A two-dimensional donor in a disc with a harmonic potential: Temple and Lehmann bounds

In effective atomic units, H = −½∇² − 1/r + 32r² acts in the 2D continuum region r < 0.5, with ψ = 0 at r = 0.5. States go as e^(imφ). Enclose E, the second level with m = 0. Levels are counted within that sector.

Bounds, including intermediate ones, are rounded outwards (lower ones down, upper ones up). Gaps and percentages come from the printed numbers.

If E < ρ ≤ E₃, the third level, then (H − E)(H − ρ) ≥ 0. That gives Temple's E ≥ ⟨H⟩ − variance/(ρ − ⟨H⟩) whenever ⟨H⟩ < ρ. The term 32r² is at least 0. Removing the wall at r = 0.5 lowers every level, to the Coulomb level n = 5/2, so E₃ ≥ −1²/(2·2.5²) = −0.08000. A share 0.12 of the kinetic energy holds −1/r above its level n = 1/2, −2/0.12. The other 0.88 sees the empty cavity, whose third level exceeds 149.7, so E₃ ≥ 0.88·149.7 − 2/0.12 ≥ 115.0. Take ρ = 115.

Put r = ½x and write the radial function as f(x). On 0 < x < 1,
  Hf = [−2x f″ − 2f′ − (2 − 8x³)f]/x.
The measure is x dx, and f needs f(1) = 0. In two dimensions ⟨H²⟩ diverges without the cusp f′(0) = −f(0), so that is imposed too. The first three basis functions are
  f₁ = 1 − x,  Hf₁ = 2 + 8x² − 8x³
  f₂ = x² − x³,  Hf₂ = −8 + 16x + 2x² + 8x⁴ − 8x⁵
  f₃ = x³ − x⁴,  Hf₃ = −18x + 30x² + 2x³ + 8x⁵ − 8x⁶
i, j | ⟨fᵢ, fⱼ⟩ | ⟨fᵢ, Hfⱼ⟩ | ⟨Hfᵢ, Hfⱼ⟩
1, 1 | 1/12 | 7/15 | 418/105
1, 2 | 1/60 | 31/210 | 1787/315
2, 2 | 1/168 | 64/315 | 63058/3465
1, 3 | 1/105 | 31/315 | 18763/3465
2, 3 | 1/252 | 329/1980 | 290266/15015
3, 3 | 1/360 | 1019/6930 | 670441/30030

The 2×2 secular equation 231ε² − 15652ε + 77288 = 0 has roots 5.3623 and 62.396 (rounded up), so E ≤ 62.396. Lehmann's vector, which maximizes the Temple bound, is near
  f = f₁ − 6f₂ = 1 − x − 6x² + 6x³,
  Hf = 50 − 96x − 4x² − 8x³ − 48x⁴ + 48x⁵,
with ⟨H⟩ = 2524/41 ≈ 61.56 and variance 2265. Subtracting 2265/53.44 ≈ 42.38 gives E ≥ 19.1.
The 3×3 secular equation ε³ − 235.4398ε² + 10828.36ε − 51402.73 ≈ 0 has roots 5.3568, 54.720 and 175.37 (rounded up), so E ≤ 54.720. Lehmann's vector is near
  f = 4f₁ − 35f₂ + 25f₃ = 4 − 4x − 35x² + 60x³ − 25x⁴,
  Hf = 288 − 1010x + 712x² + 18x³ − 280x⁴ + 480x⁵ − 200x⁶,
with ⟨H⟩ = 496508/9075 ≈ 54.7116 and variance 22.26. Subtracting 22.26/60.29 ≈ 0.3692 gives E ≥ 54.342.

More polynomials close the gap, which is given relative to Δ = E₃ − E ≈ 88.1:
functions | Ritz upper | Temple with Ritz's vector | Lehmann lower | gap/Δ | seconds
2 | 63 | 19 | 19 | 0.50 | 0.003
3 | 54.72 | 54.33 | 54.36 | 0.0041 | 0.003
4 | 54.69 | 54.02 | 54.39 | 0.0034 | 0.004
5 | 54.6431 | 54.6399 | 54.6416 | 1.7e-5 | 0.007
7 | 54.6429954 | 54.6429800 | 54.6429901 | 6.0e-8 | 0.009

The lower bound that each floor gives, with three functions (the last is min Hψ/ψ for a polynomial with two nodes):
floor | ρ | Lehmann
free atom | −0.08 | no bound
shared kinetic energy | 115 | 54.367
local energy | 142.7 | 54.481
At ρ = 115, raising the lower bound from 54.36 to 54.6429901 closes 79% of the 3-function gap.

Local-energy bounds on the same level with ∂ψ/∂r = −σψ at r = 0.5:
σ | lower | upper
0 | 24.071 | 24.072
2 | 28.572 | 28.573
20 | 45.537 | 45.538
∞ (ψ = 0) | 54.642 | 54.643